Two electrons in a hard sphere of radius 0.5

In atomic units two electrons have H = −½∇₁² − ½∇₂² + 1/r₁₂, in the continuum ball r < 0.5, with ψ = 0 at its wall. Enclose E, the lowest ¹S level.

Bounds are rounded outwards (lower ones, floors and orbital energies down, and upper ones and Ritz values up). Gaps and differences come from the printed numbers.

Inside the ball 1/r₁₂ ≥ 1, which leaves independent electrons. Their orbitals, bounded by local energies and named as in hydrogen, put floors under the first levels. The last column is an estimate from above, from the largest basis below.
level | orbitals | their energies | floor | Ritz value
1 | 1s 1s | 19.73, 19.73 | 40.46 | 42.99
2 | 2p 2p | 40.38, 40.38 | 81.76 | 84.50
3 | 1s 2s | 19.73, 78.95 | 99.68 | 102.76
4 | 3d 3d | 66.43, 66.43 | 133.86 | 136.57
5 | 2s 2s | 78.95, 78.95 | 158.90 | 161.65
Given a floor ρ under level 2, Temple's inequality is E ≥ ⟨H⟩ − variance/(ρ − ⟨H⟩) for ⟨H⟩ < ρ. Lehmann's method optimizes it, and can use any later floor that exceeds the previous level's Ritz value, as at levels 2, 3, 4 and 5.

Let x₁, x₂ and x₁₂ be the distances in units of the radius. Trial functions are (1 − x₁)(1 − x₂) times a polynomial Q in them.
Q = 1 has, in the unit ball, ⟨−½∇₁²⟩ = 5 and ⟨1/x₁₂⟩ = 25/14. In H these count 8 and 2 times, for both electrons. So ⟨H⟩ ≈ 40.000 + 3.571, and E ≤ 43.58. With variance 167.0, Temple subtracts 167.0/38.19: E ≥ 39.19, which is weaker than level 1's floor.
Q = −9 − 16(x₁ + x₂) − 4x₁₂ + 17(x₁² + x₂²) − x₁x₂ + x₁₂² has ⟨−½∇₁²⟩ ≈ 4.94379 and ⟨1/x₁₂⟩ ≈ 1.71775. So ⟨H⟩ ≈ 39.550 + 3.436, and E ≤ 42.99. With variance 1.571, Temple subtracts 1.571/38.77: E ≥ 42.94.

All Q up to a given degree, with gaps relative to ⟨1/r₁₂⟩ ≈ 3.44:
degree | functions | level whose floor is used | Lehmann lower | Ritz upper | relative gap | seconds, given the integrals
0 | 1 | 2 | 39.1 | 43.58 | 1.3 | 0.006
1 | 3 | 2 | 39.6 | 43.56 | 1.2 | 0.01
2 | 7 | 2 | 42.962 | 42.9855 | 0.0068 | 0.01
3 | 13 | 5 | 42.9785 | 42.9850 | 0.0019 | 0.02
4 | 22 | 5 | 42.983383 | 42.9834070 | 7.0e-6 | 0.02
5 | 34 | 5 | 42.983390 | 42.9834051 | 4.4e-6 | 0.02
7 | 70 | 5 | 42.98340294 | 42.983403234 | 8.5e-8 | 0.03
9 | 125 | 5 | 42.983403166 | 42.983403220 | 1.6e-8 | 0.04
11 | 203 | 4 | 42.983403204 | 42.983403218 | 4.1e-9 | 0.08
The first of these printed bounds to beat the floor 40.46 is at degree 2.

At degree 5, keeping only some powers of x₁₂, with the best Ritz value standing for E:
powers | functions | Lehmann | Ritz | E − Lehmann | Ritz − E
0 only | 12 | 42.89 | 43.034 | 0.093 | 0.051
0, 2, 4 | 20 | 42.965 | 42.9877 | 0.018 | 0.0043
0, 1 | 21 | 42.9826 | 42.98402 | 8.0e-4 | 6.2e-4

The best function's kinetic energy is 39.54 (uncertified). As the radius varies:
radius | lower | upper
0.3 | 115.5477 | 115.5478
0.4 | 66.0825 | 66.0826
0.5 | 42.9834 | 42.9835
0.6 | 30.3256 | 30.3257